The size of the ground state of the smeared Cornell potential for strangeonium, from energies alone

In the continuum in three dimensions, H = −2∇² + V(r), in GeV and GeV⁻¹, for two quarks of mass 0.5, with V(r) = −0.6 erf(2r)/r + 0.18r. Without its wavefunction, bound the ground state's kinetic energy ⟨T⟩, ⟨r²⟩, ⟨1/r⟩, the density at the origin, and the polarizability α, defined by the second-order shift −½αF² under a potential Fz. Each gap is relative to the middle of its interval.

Bounds are rounded outwards (lower ones down, upper ones up), and the least transition energy Δ is rounded down. Gaps and other percentages come from the printed numbers.

Validated node counts give 0.7023134 < E < 0.7023135 for the ground state, and put the lowest p level above 1.2082666. So every dipole transition costs at least Δ = 0.505953. The Thomas–Reiche–Kuhn sum Σ(Eₙ − E)|⟨n|z|0⟩|² = 2 then gives ⟨r²⟩ ≤ 6/Δ ≤ 11.859 and ⟨T⟩ ≥ 3Δ/4 ≥ 0.37946 (Bertlmann–Martin).

For any f, the ground-state energy E(δ) of H + δf is concave in δ, with slope ⟨f⟩ at 0. So ⟨f⟩ lies between (E(δ) − E)/δ and (E − E(−δ))/δ, which need only lower bounds on E(±δ) and the upper bound on E. A numerical wavefunction was used to choose the size of δ, but any δ gives valid bounds.

For f = T, which changes the mass:
δ | E(δ) above | lower | E(−δ) above | upper | gap
0.1 | 0.74070 | 0.383 | 0.66061 | 0.418 | 8.7%
0.02 | 0.7102357 | 0.3961 | 0.6942590 | 0.4028 | 1.7%
0.004 | 0.7039082 | 0.3986 | 0.7007132 | 0.4001 | 0.38%

For f = r², H − δf is unbounded below, which gives no upper bound:
δ | E(δ) above | lower
0.005 | 0.757299 | 10.99
0.001 | 0.713813 | 11.49
0.0002 | 0.7046363 | 11.614

For f = 1/r:
δ | E(δ) above | lower | E(−δ) above | upper | gap
0.1 | 0.74489 | 0.425 | 0.65860 | 0.438 | 3.0%
0.02 | 0.7109184 | 0.4302 | 0.6936632 | 0.4326 | 0.56%
0.004 | 0.7040380 | 0.43112 | 0.7005869 | 0.43165 | 0.12%

For f = V′ = 0.18 + 0.6 erf(2r)/r² − 2.4e^(−4r²)/(√π r):
δ | E(δ) above | lower | E(−δ) above | upper | gap
0.1 | 0.733761 | 0.3144 | 0.670530 | 0.3179 | 1.1%
0.02 | 0.7086294 | 0.31579 | 0.6959839 | 0.31648 | 0.22%
0.004 | 0.7035776 | 0.31602 | 0.7010485 | 0.31625 | 0.073%

From ⟨T⟩ ≤ 0.4001, Heisenberg's inequality gives ⟨r²⟩ ≥ 4.5/⟨T⟩ ≥ 11.247, and its Coulomb version gives ⟨1/r⟩ ≤ √(⟨T⟩/2) ≤ 0.44727. The first is exact for a Gaussian and the second for an exponential. At the uncertified true values, ⟨T⟩ ≈ 0.39937, ⟨r²⟩ ≈ 11.644 and ⟨1/r⟩ ≈ 0.43138, these two inequalities miss by 3.2% and 3.6%, while the sum rule misses ⟨r²⟩ by 1.8% and ⟨T⟩ by 5.0%.

Altogether 11.614 ≤ ⟨r²⟩ ≤ 11.859. Since α = 2Σ|⟨n|z|0⟩|²/(Eₙ − E), Cauchy–Schwarz with the sum rule gives α ≥ ⟨r²⟩²/9 ≥ 14.98 (Kirkwood), and replacing each denominator by Δ gives α ≤ 2⟨r²⟩/(3Δ) ≤ 15.63. By Schwinger's identity, |ψ(0)|² = ⟨V′⟩/(8π) is between 0.0125740 and 0.0125832.

The same steps, at the smallest δ, for other parameters:
- V = −0.6 erf(0.5r)/r + 0.18r has Δ = 0.46503 and 0.3487 ≤ ⟨T⟩ ≤ 0.3577, so 12.58 ≤ ⟨r²⟩ ≤ 12.91, which miss the uncertified 12.787 by 1.6% and 0.96%. Concavity gives ⟨r²⟩ ≥ 12.75, so 18.0 ≤ α ≤ 18.6.